A moment hierarchy for spins 1 and 2 on a ring of 8 linked triangles

Sites 1, 3, 4, 6, 7, 9, 10, 12, 13, 15, 16, 18, 19, 21, 22, 24 have spin s = 2; sites 2, 5, 8, 11, 14, 17, 20, 23 have spin s = 1. H = Σ J Sᵢ·Sⱼ over 32 bonds:
J = 2 on the path 1–2–…–24, 1–24
J = 1 on 1–3, 4–6, 7–9, 10–12, 13–15, 16–18, 19–21, 22–24
It has 1.0×10¹⁵ states and 16 site symmetries. Enclose its ground-state energy E₀.

Bounds are rounded outwards (lower ones down, upper ones up). Gaps and percentages come from the printed bounds.

Luttinger–Tisza. As a matrix, J + diag(μ) ⪰ 0 for μ = 3 on {1,3,4,6,7,9,10,12,13,15,16,18,19,21,22,24} and 4 on {2,5,8,11,14,17,20,23}. Then H + ½Σ μSᵢ² is a sum of squares, and E₀ ≥ −½Σ μ s(s+1) = −½(16×3×6 + 8×4×2) ≥ −176.00. With s² instead, unentangled states have ⟨H⟩ ≥ −112.00.

Or split H into solvable pieces and their symmetry images, and add up the minima. S(A) sums the spins on the sites A:
  S₁·S(2,24) ≥ −2×(3 + 1) = −8 [16 images]
  0.5 S(1,2,3)² ≥ 0 [8 images]
Pairs in several pieces get their full J: 2×1 = 2 on 1–2, 1–24 (and pairs equivalent by symmetry). Subtract the squares' s(s+1) terms, 8×6 + 4×2 = 56. So E₀ ≥ −16×8 − 56 = −184.

Matrix-product states of spin 0 keeping 10, 30, 100 and 300 multiplets (18 s) certify E₀ ≤ −145.63, −146.07, −146.09 and −146.09. From below, minimize ⟨H⟩ over moments that obey ⟨O†O⟩ ≥ 0 for O in a growing span of operators, and two commutator conditions that any ground state meets. Quadratics are Sᵢ·Sⱼ, Sᵢ×Sⱼ and the symmetric traceless tensors SᵢᵃSⱼᵇ (also with i = j). Gaps are relative to the best trial energy, −146.09:
  the identity and the 24 spins, which is Luttinger–Tisza with the best μ (24 moments, <0.1 s): E₀ ≥ −176.00, gap 20%
  + quadratics on the 32 bonds (203 moments, 0.2 s): E₀ ≥ −150.26, gap 2.9%
  + quadratics on 64 pairs within distance 2 (499 moments, 0.6 s): E₀ ≥ −148.96, gap 2.0%
  + quadratics on all 276 pairs (2532 moments, 28 s): E₀ ≥ −148.46, gap 1.6%
  + ⟨[H, Sᵢ·Sⱼ×Sₖ]⟩ = 0 (2532 moments, 29 s): E₀ ≥ −148.38, gap 1.6%
  + ⟨[O†, [H, O]]⟩ ≥ 0 (2532 moments, 61 s): E₀ ≥ −148.04, gap 1.3%
  + Sᵢ(Sⱼ·Sₖ) and Sᵢ·Sⱼ×Sₖ on connected sites (3760 moments, 76 s): E₀ ≥ −146.93, gap 0.57%
So −6.123 ≤ E₀/24 ≤ −6.087. Entanglement gains at least −112 + 146.09 = 34.09, and the enclosure's width, 0.84, is 2.5% of that.

The quadratics gain 27.54 in reaching −148.46. That bound falls to −149.42 (3% of the gain lost) without Sᵢ·Sⱼ, falls to −169.08 (75% of the gain lost) without Sᵢ×Sⱼ and falls to −148.49 (under 1% of the gain lost) without the tensors.

Uncertified mean ⟨Sᵢ·Sⱼ⟩ in the last relaxation (trial state in brackets), for 136 of the 276 pairs:
  distance 1: −1.73 (−1.79) on 16 pairs like 1–2, −0.80 (−0.39) on 8 pairs like 1–3, −5.31 (−5.36) on 8 pairs like 1–24
  distance 2: 0.81 (0.62) on 16 pairs like 1–4, 1.15 (1.15) on 16 pairs like 1–23
  distance 3: −0.13 (0.04) on 16 pairs like 1–5, −0.28 (−0.41) on 8 pairs like 1–6
  distance 4: 0.32 (0.44) on 16 pairs like 1–7
  distance 5: 0.01 (−0.07) on 16 pairs like 1–8
  distance 6: 0.28 (0.21) on 16 pairs like 1–10
The pieces' gap of 26% arises as the trial state's unrounded correlations give S₁·S(2,24) ≈ −7.15 against −8 and 0.5 S(1,2,3)² ≈ 3.0 against 0.

With ⟨H⟩ at most the trial energy, quadratics and commutators certify that in any ground state ⟨Sᵢ·Sⱼ⟩, averaged over the 8 pairs like 1–3, is in [−2.27, 0.64], which leaves its sign open. Likewise S(S+1) ≤ 11.3, so the total spin is at most 2.